Certifying the spin gap of a C₁₂H₁₂ non-Kekulé diradical with one square in the Hubbard model

The molecule is C₁₂H₁₂, with the SMILES [CH2]C=C(C=CC=C)C1=CC([CH2])=C1. Its 12 carbons, numbered in that order, have one π orbital each, and the 12 bonds are 1–2–…–7, 8–9–10–11, 3–8, 8–12 and 10–12. The Hamiltonian is H = −t Σ hᵢⱼ + U Σ nᵢ↑nᵢ↓, where hᵢⱼ = Σσ (c†ᵢσ cⱼσ + h.c.) hops along a bond. Here t = 1 and U = 3, so energies are in units of t.

For 12 π electrons in this finite lattice model, E(S) is the lowest energy with total spin S. Which spin lies lowest, and by how much?

Bounds are rounded outwards (lower ones down, upper ones up). Gaps and ratios come from the rounded numbers.

The Hückel levels are ±2.340, ±1.818, ±1.452, ±0.838, ±0.641 and 0 (twice), so 12 free electrons leave an open shell, with two in the two orbitals at 0. That level is spanned by |1⟩ − |3⟩ + |5⟩ − |7⟩ + |9⟩ − |11⟩ and |9⟩ − |12⟩. Atoms 1, 3, 5, 7, 9, 11 and 12 form one sublattice, against five in the other, so Lieb's theorem gives S = 1, but not the size of the gap. The table has the first four of the seven possible spins.

S | multiplets | free electrons | E(S) ≤ (Lanczos vector)
0 | 226,512 | −14.18 | −7.676
1 | 382,239 | −14.18 | −7.832
2 | 196,625 | −12.90 | −7.084
3 | 44,044 | −11.22 | −6.190

The trial states suggest Δ = E(0) − E(1) ≈ 0.156, but a positive lower bound on Δ needs a lower bound on E(0) above −7.832. We minimize ⟨H⟩ over moments for which ⟨A†B⟩ is a positive semidefinite matrix, and verify the dual solution in interval arithmetic. The sector enters as ⟨A†Z⟩ = 0 for Z = Σnᵢ − 12 and the total Sᶻ − S and S⁺, which annihilate a multiplet's top state. Moments are averaged over particle–hole conjugation and the symmetry (9↔12). Rung 0 draws A and B from 1, cᵢσ, nᵢ, nᵢ↑nᵢ↓, cᵢ↑cᵢ↓ and the spins Sᵢ, and each later rung adds a family, all together with adjoints, spin-rotated images and i ↔ j.

rung | added | moments | seconds | E(0) ≥ | E(1) ≥ | Δ ≥ | Δ ≤
0 | – | 265 and 469 | 0.4 | −14.177 | −14.177 | −6.345 | 6.501
1 | nᵢ↓cᵢ↑ on the 12 atoms | 346 and 636 | 0.6 | −8.838 | −8.581 | −1.006 | 0.905
2 | Sᶻᵢcⱼ↑ + S⁻ᵢcⱼ↓ on the 12 bonds | 614 and 1206 | 2.3 | −8.235 | −8.129 | −0.403 | 0.453
3 | Sᶻᵢcₖ↑ + S⁻ᵢcₖ↓ on the 13 pairs i, k two bonds apart | 1080 and 2188 | 9.3 | −8.067 | −8.021 | −0.235 | 0.345
4 | nᵢcⱼ↑ on the 12 bonds | 1628 and 3346 | 30 | −8.054 | −8.003 | −0.222 | 0.327
5 | c†ᵢσ cⱼσ′ and cᵢσ cⱼσ′ on the 12 bonds | 1923 and 4021 | 46 | −8.046 | −7.994 | −0.214 | 0.318

No rung proves Δ > 0: the last leaves 0.370 between the bounds on E(0), which is 2.4 times the expected gap. The differences of each rung's two lower bounds, −0.257, −0.106, −0.046, −0.051 and −0.052 from rung 1 on, are only estimates, and rungs 1, 2, 3, 4 and 5 have the sign opposite to the trial states'.

Fixing Sᶻ = 0 alone could never prove this order, since the triplet has such a component too. At rung 3 the bound with no condition on the spin is −8.083, against −8.067 for S = 0.

Some uncertified moments at rung 5, beside the symmetry-averaged trial states', are:

moment | S = 0, optimum | S = 0, trial | S = 1, optimum | S = 1, trial
⟨Sᶻ₁⟩ | 0.000 | 0.000 | 0.117 | 0.151
⟨Sᶻ₂⟩ | 0.000 | 0.000 | −0.047 | −0.074
⟨Sᶻ₃⟩ | 0.000 | 0.000 | 0.116 | 0.167
⟨Sᶻ₄⟩ | 0.000 | 0.000 | −0.046 | −0.093
⟨Sᶻ₅⟩ | 0.000 | 0.000 | 0.117 | 0.152
⟨Sᶻ₆⟩ | 0.000 | 0.000 | −0.042 | −0.064
⟨Sᶻ₇⟩ | 0.000 | 0.000 | 0.134 | 0.138
⟨Sᶻ₈⟩ | 0.000 | 0.000 | −0.081 | −0.126
⟨h₁₂⟩ | 1.389 | 1.359 | 1.404 | 1.422
⟨h₂₃⟩ | 0.860 | 0.888 | 0.845 | 0.821
⟨h₃₄⟩ | 0.996 | 1.158 | 0.979 | 0.948
⟨h₃₈⟩ | 0.935 | 0.591 | 0.936 | 0.911
⟨h₄₅⟩ | 1.214 | 1.014 | 1.212 | 1.235
⟨h₅₆⟩ | 0.934 | 0.998 | 0.935 | 0.873
⟨h₆₇⟩ | 1.347 | 1.288 | 1.342 | 1.403
⟨h₈₉⟩ | 0.898 | 1.001 | 0.887 | 0.899
electrons per orbital at −0.838 | 1.788 | 1.753 | 1.778 | 1.773
electrons per orbital at −0.641 | 1.736 | 1.683 | 1.704 | 1.717
electrons per orbital at 0.000 | 1.000 | 1.000 | 1.000 | 1.000
electrons per orbital at 0.641 | 0.264 | 0.317 | 0.296 | 0.283

For other values of U the first rungs give these lower bounds on Δ.

U | E(1) ≤ | E(0) ≤ | difference | rung 1 | rung 2 | rung 3
1 | −11.598 | −11.523 | 0.075 | −0.350 | −0.135 | −0.082
2 | −9.490 | −9.361 | 0.129 | −0.715 | −0.282 | −0.171
4 | −6.563 | −6.409 | 0.154 | −1.187 | −0.474 | −0.261
8 | −3.811 | −3.724 | 0.087 | −1.231 | −0.454 | −0.199
16 | −2.006 | −1.966 | 0.040 | −0.836 | −0.279 | −0.090